Zero-point isotope shift between ¹³⁸La¹⁹F and ¹³⁹La¹⁹F

The ¹Σ⁺ state of ¹³⁸La¹⁹F, not rotating, is modelled in cm⁻¹ on the whole line by

H = −2.2715038 d²/dx² + V, V = 35610y² + 1000y³ + 2200y⁴ − 700y⁵, y = 1 − e⁻ˣ < 1.

Here x = 1.5(r − 2.075) for a bond length r in Å, and the reduced mass 16.698042 u gives the kinetic coefficient K = 2.2715038. V was fitted to CCSD(T)/def2-TZVPP energies from 1.86 to 2.40 Å (rms error 3 cm⁻¹ about its unrounded minimum) and made to keep a single well outside that range; the rounded numbers define H.

For ¹³⁹La¹⁹F (reduced mass 16.712599 u) V is the same and K = 2.2695253. With E(K) the lowest eigenvalue, bound Δ = E(2.2715038) − E(2.2695253), and the rms spread of r in ¹³⁸La¹⁹F. All claims are about this model, not about experiment.

Bounds, including derived ones and any figure marked "at least", are rounded outwards (lower ones down, upper ones up). Percentages of Δ come from the printed bounds, and ⟨V⟩ is the printed upper bound less the kinetic energy.

Sturm's theorem gives V ≥ 35527(y + 7×10⁻⁵)² − 0.06, a Morse curve, so at each K used below

E(K) ≥ 1.00007√(35527K) − K/4 − 0.06.

This is 283.468 for ¹³⁸La¹⁹F and 283.345 for ¹³⁹La¹⁹F. The state exp(−px − be⁻ˣ) has kinetic energy Kp/2. For ¹³⁸La¹⁹F, p = 124.82 and b = 125.3 give 141.764552 and ⟨V⟩ ≈ 142.196280, so E ≤ 283.960832, with energy variance 0.3440. For ¹³⁹La¹⁹F, p = 124.82 and b = 125.3 give 141.641074 and ⟨V⟩ ≈ 142.196280, so E ≤ 283.837354, with energy variance 0.3518. From V ≥ 35500y², the next levels are at least 846.7 and 846.4. Temple's inequality subtracts 0.3440/562.74 and 0.3518/562.56, leaving the lower bounds 283.960220 and 283.836727.

Subtracting gives −0.37 ≤ Δ ≤ 0.62 with the Morse bound, which does not even fix the sign. But H is linear in K, so E(K) is concave, and the slope Δ/0.0019785 lies between those of chords reaching a distance h further out on either side, to fictitious masses. Errors in E are then multiplied by 0.0019785/h, while curvature costs more as h grows. With h = 0.3, the Morse formula gives E(2.5715038) ≥ 301.572 and E(1.9695253) ≥ 263.987, so

(301.572 − 283.960832)/0.3 ≤ Δ/0.0019785 ≤ (283.837354 − 263.987)/0.3, or 0.116 ≤ Δ ≤ 0.131.

The table repeats this with three grades of bound on E, each also calculated at the fictitious masses. The last multiplies the trial state by a sextic in y (5 ms per mass), which gives [283.9606269, 283.9606270] and [283.8371289, 283.8371290] for the two real ones.

Δ from | Morse | Temple | Temple, 7 functions
subtraction | [−0.37, 0.62] | [0.1228, 0.1242] | [0.1234979, 0.1234981]
h = 1 | [0.111, 0.143] | [0.112, 0.142] | [0.112, 0.142]
h = 0.3 | [0.116, 0.131] | [0.1196, 0.1280] | [0.1196, 0.1280]
h = 0.09 | [0.111, 0.136] | [0.1222, 0.1248] | [0.1222, 0.1248]
h = 0.02 | [0.074, 0.173] | [0.12313, 0.12388] | [0.12319, 0.12380]
h = 0.005 | [−0.08, 0.32] | [0.12314, 0.12385] | [0.12340, 0.12360]

With the Morse bound, chords at h = 0.3 narrow the width from 802% of Δ to 12%. With Temple's, chords at h = 0.005 narrow the width from 1.1% of Δ to 0.57%. With 7 functions, subtraction (0.00016% of Δ) beats the best chords (0.16%, at h = 0.005). The table's best ends give 0.1234979 ≤ Δ ≤ 0.1234981 cm⁻¹. The harmonic rule √35610·(√2.2715038 − √2.2695253) = 0.123888 is too high by at least 0.00038; less the Morse term 0.0019785/4 it is 0.123393, too low by at least 0.00010.

The slope dE/dK is ⟨−d²/dx²⟩. Chords to K = 2.2715038 ± 0.002, with 11 functions, put it between 62.392 and 62.421, so Heisenberg's inequality gives Var x ≥ 1/(4·62.421). In the other direction, the sum rule Σₙ(Eₙ − E₀)|x₀ₙ|² = 2.2715038 gives Var x ≤ 2.2715038/(E₁ − E₀). From V ≥ 35600(y + 0.0003)² − 2, E₂ ≥ 1406, and Lehmann's method with 10 functions proves E₁ − E₀ ≥ 564.874. Dividing by the scale 1.5 Å⁻¹, the rms spread of r in ¹³⁸La¹⁹F lies in [4.2190, 4.2276] pm. A grid solution has 4.2235 pm, with 0.38% of the sum rule beyond n = 1 (both uncertified). The harmonic value 4.21288 pm is too low by at least 0.0061 pm.

Gaps and ratios use the printed bounds unless stated. Intermediate decimals and uncertified values are each rounded from full precision, but the Morse term is subtracted from the harmonic rule as printed.